A sum of squares for spinless fermions on a square

The c are fermion operators, and n = c†c. There are N particles. Enclose the lowest eigenvalue E₀ of
  (a) H = 2n₁n₂ + 2n₁n₄ + 2n₂n₃ + 2n₃n₄ − (3c†₁c₂ + 3c†₁c₄ + 3c†₂c₃ + 3c†₃c₄ + h.c.); N = 2
  (b) H = 2n₁n₂ + 2n₁n₄ + 2n₂n₃ + 2n₃n₄ − (c†₁c₂ + c†₁c₄ + c†₂c₃ + c†₃c₄ + h.c.); N = 2

Bounds are rounded outwards (lower ones down, upper ones up). Unless stated otherwise, percentages come from the rounded numbers as printed.

(a) The aim is to write the energy as a constant plus squares A†A, whose means cannot be negative. H is unchanged by complex conjugation and the site permutations (1 2 3 4) and (1 3). Average the ground state over the group that these generate, and write ≃ between operators that then have equal means. Then H ≃ −24c†₁c₂ + 8n₁n₂. Take
  A₁ = c₁ − c₂ + c₃ − c₄
    A₁†A₁ = n₁ + n₂ + n₃ + n₄ − (c†₁c₂ − c†₁c₃ + c†₁c₄ + c†₂c₃ − c†₂c₄ + c†₃c₄ + h.c.) ≃ 4n₁ − 8c†₁c₂ + 4c†₁c₃
  A₂ = 2 + 6n₁ − 3n₃ + 2n₄ − 4c†₁c₂ − 6c†₁c₄ − 5c†₂c₃ + c†₃c₂ + c†₄c₁ − 4c†₄c₃ + 5n₁n₂ − 5n₃n₄
    A₂†A₂ = 4 + 61n₁ + 17n₂ + 38n₃ + 48n₄ + 89n₁n₂ − 36n₁n₃ − 13n₁n₄ − 26n₂n₃ − 13n₃n₄ − 30n₁n₂n₃ + 20n₁n₂n₄ − 60n₁n₃n₄ − 50n₁n₂n₃n₄ − (32c†₁c₂ + 4c†₁c₃ + 44c†₁c₄ + 11c†₂c₃ − 24c†₂c₄ + 16c†₃c₄ + 49n₁c†₂c₃ + 24n₁c†₂c₄ + 24n₁c†₃c₄ − 4n₂c†₁c₃ + 30n₂c†₁c₄ − 12n₃c†₁c₂ − 10n₃c†₁c₄ + 20n₃c†₂c₄ + 8n₄c†₁c₂ − 4n₄c†₁c₃ + 13n₄c†₂c₃ − 11c†₁c†₂c₄c₃ + 15c†₁c†₃c₄c₂ + 20n₁n₂c†₃c₄ − 20n₃n₄c†₁c₂ + h.c.) ≃ 4 + 164n₁ − 206c†₁c₂ + 40c†₁c₃ + 37n₁n₂ − 36n₁n₃ − 204n₁c†₂c₃ − 72n₂c†₁c₃ + 22c†₁c†₂c₄c₃ − 70n₁n₂n₃ − 50n₁n₂n₃n₄
  A₃ = 6c†₁c†₂ + 6c†₁c†₃ + 9c†₁c†₄ − 2c†₃c†₄ (a Q condition, as squares of pairs c†c† are called)
    A₃†A₃ = 157 − 153n₁ − 36n₂ − 40n₃ − 85n₄ + 36n₁n₂ + 36n₁n₃ + 81n₁n₄ + 4n₃n₄ + (18c†₁c₃ − 12c†₁c₄ − 36c†₂c₃ − 54c†₂c₄ − 54c†₃c₄ + 36n₁c†₂c₃ + 54n₁c†₂c₄ + 54n₁c†₃c₄ + 12n₃c†₁c₄ − 18n₄c†₁c₃ − 12c†₁c†₂c₄c₃ + h.c.) ≃ 157 − 314n₁ − 204c†₁c₂ − 72c†₁c₃ + 121n₁n₂ + 36n₁n₃ + 204n₁c†₂c₃ + 72n₂c†₁c₃ − 24c†₁c†₂c₄c₃
  (Σn − 2) ≃ −2 + 4n₁, whose mean is 0
Let W = 8A₁†A₁ + A₂†A₂ + A₃†A₃ + 29(Σn − 2), and compare it with the energy term by term:
operator | coefficient in W | in 20H
c†₁c₂ | 8·(−8) − 206 − 204 = −474 | −480
n₁n₂ | 37 + 121 = 158 | 160
n₁ | 8·4 + 164 − 314 + 29·4 = −2 | 0
c†₁c₃ | 8·4 + 40 − 72 = 0 | 0
n₁n₃ | −36 + 36 = 0 | 0
n₁c†₂c₃ | −204 + 204 = 0 | 0
n₁n₂n₃ | −70 | 0
n₂c†₁c₃ | −72 + 72 = 0 | 0
c†₁c†₂c₄c₃ | 22 − 24 = −2 | 0
n₁n₂n₃n₄ | −50 | 0
1 | 4 + 157 + 29·(−2) = 103 | 0
So 20H ≃ W − 103 + 2n₁ − 6c†₁c₂ + 2n₁n₂ + 2c†₁c†₂c₄c₃ + 70n₁n₂n₃ + 50n₁n₂n₃n₄. As ⟨W⟩ ≥ 0 and products of n's have means in [0, 1] and the other terms in [−½, ½], E₀ ≥ (−103 − 3 − 1)/20 = −5.35.

For an upper bound, take the state (unnormalized; a ket lists its sites' occupations, and its own creation operators stand in the order of those sites):
  3|1100⟩ + 7|1010⟩ + 3|1001⟩ + 3|0110⟩ − 3|0011⟩ on sites 1, 2, 3 and 4, with ⟨c†₁c₂⟩ = ⟨c†₁c₄⟩ = ⟨c†₂c₃⟩ = ⟨c†₃c₄⟩ = 21/85, ⟨n₁n₂⟩ = ⟨n₁n₄⟩ = ⟨n₂n₃⟩ = ⟨n₃n₄⟩ = 9/85
This gives −24·(21/85) = −504/85 from the hopping and 8·(9/85) = 72/85 from the interaction. So ⟨H⟩ = −432/85 ≤ −5.0823.

Hence −5.35 ≤ E₀ ≤ −5.0823, a gap of 4.5% of the energy that the trial state gains by hopping (5.929). Numerically (uncertified) E₀ ≈ −5.0828, so the lower bound has over 99% of the slack. Of the unrounded lower bound's slack in the ground state, in shares rounded to add up, the squares in turn hold 4%, 21%, 9%, and the leftover terms 66%.

(b) Average as before. Then H ≃ −8c†₁c₂ + 8n₁n₂. Take
  A₁ = 2n₁ + 3n₂ − 2n₃ − 3n₄ − 3c†₁c₄ − 4c†₂c₃ + 4c†₃c₂ + 3c†₄c₁ + 6n₁n₂ − 6n₃n₄
    A₁†A₁ = 13n₁ + 25n₂ + 20n₃ + 18n₄ + 108n₁n₂ − 8n₁n₃ − 30n₁n₄ − 44n₂n₃ − 18n₂n₄ + 108n₃n₄ − 24n₁n₂n₃ − 36n₁n₂n₄ − 24n₁n₃n₄ − 36n₂n₃n₄ − 72n₁n₂n₃n₄ − (15c†₁c₄ + 20c†₂c₃ + 24n₁c†₂c₃ + 18n₂c†₁c₄ + 18n₃c†₁c₄ + 24n₄c†₂c₃ − 24c†₁c†₂c₄c₃ + 24c†₁c†₃c₄c₂ + h.c.) ≃ 76n₁ − 70c†₁c₂ + 142n₁n₂ − 26n₁n₃ − 168n₁c†₂c₃ + 48c†₁c†₂c₄c₃ − 120n₁n₂n₃ − 72n₁n₂n₃n₄
  A₂ = 8c†₁c†₂ + 5c†₁c†₃ + 4c†₁c†₄ + 4c†₂c†₃ − c†₃c†₄ (a Q condition)
    A₂†A₂ = 122 − 105n₁ − 80n₂ − 42n₃ − 17n₄ + 64n₁n₂ + 25n₁n₃ + 16n₁n₄ + 16n₂n₃ + n₃n₄ − (20c†₁c₂ − 36c†₁c₃ + 5c†₁c₄ + 40c†₂c₃ + 36c†₂c₄ + 20c†₃c₄ − 40n₁c†₂c₃ − 32n₁c†₂c₄ − 20n₁c†₃c₄ + 32n₂c†₁c₃ − 20n₃c†₁c₂ − 5n₃c†₁c₄ − 4n₃c†₂c₄ + 4n₄c†₁c₃ + 8c†₁c†₂c₄c₃ − 16c†₁c†₄c₃c₂ + h.c.) ≃ 122 − 244n₁ − 170c†₁c₂ + 97n₁n₂ + 25n₁n₃ + 170n₁c†₂c₃ − 48c†₁c†₂c₄c₃
  (Σn − 2) ≃ −2 + 4n₁, whose mean is 0
Let W = A₁†A₁ + A₂†A₂ + 42(Σn − 2):
operator | in W | in 30H
c†₁c₂ | −70 − 170 = −240 | −240
n₁n₂ | 142 + 97 = 239 | 240
n₁ | 76 − 244 + 42·4 = 0 | 0
n₁n₃ | −26 + 25 = −1 | 0
n₁c†₂c₃ | −168 + 170 = 2 | 0
n₁n₂n₃ | −120 | 0
c†₁c†₂c₄c₃ | 48 − 48 = 0 | 0
n₁n₂n₃n₄ | −72 | 0
1 | 122 + 42·(−2) = 38 | 0
So 30H ≃ W − 38 + n₁n₂ + n₁n₃ − 2n₁c†₂c₃ + 120n₁n₂n₃ + 72n₁n₂n₃n₄. Thus E₀ ≥ (−38 − 1)/30 = −13/10 = −1.3.

For an upper bound, take the state:
  |1100⟩ + 3|1010⟩ + |1001⟩ + |0110⟩ − |0011⟩ on sites 1, 2, 3 and 4, with ⟨c†₁c₂⟩ = ⟨c†₁c₄⟩ = ⟨c†₂c₃⟩ = ⟨c†₃c₄⟩ = 3/13, ⟨n₁n₂⟩ = ⟨n₁n₄⟩ = ⟨n₂n₃⟩ = ⟨n₃n₄⟩ = 1/13
This gives −8·(3/13) = −24/13 from the hopping and 8·(1/13) = 8/13 from the interaction. So ⟨H⟩ = −16/13 ≤ −1.2307.

Hence −1.3 ≤ E₀ ≤ −1.2307, a gap of 3.8% of the energy that the trial state gains by hopping (1.846). Numerically E₀ ≈ −1.2361, so the lower bound has 92% of the slack. The squares hold 34%, 3%, and the leftover terms 63%.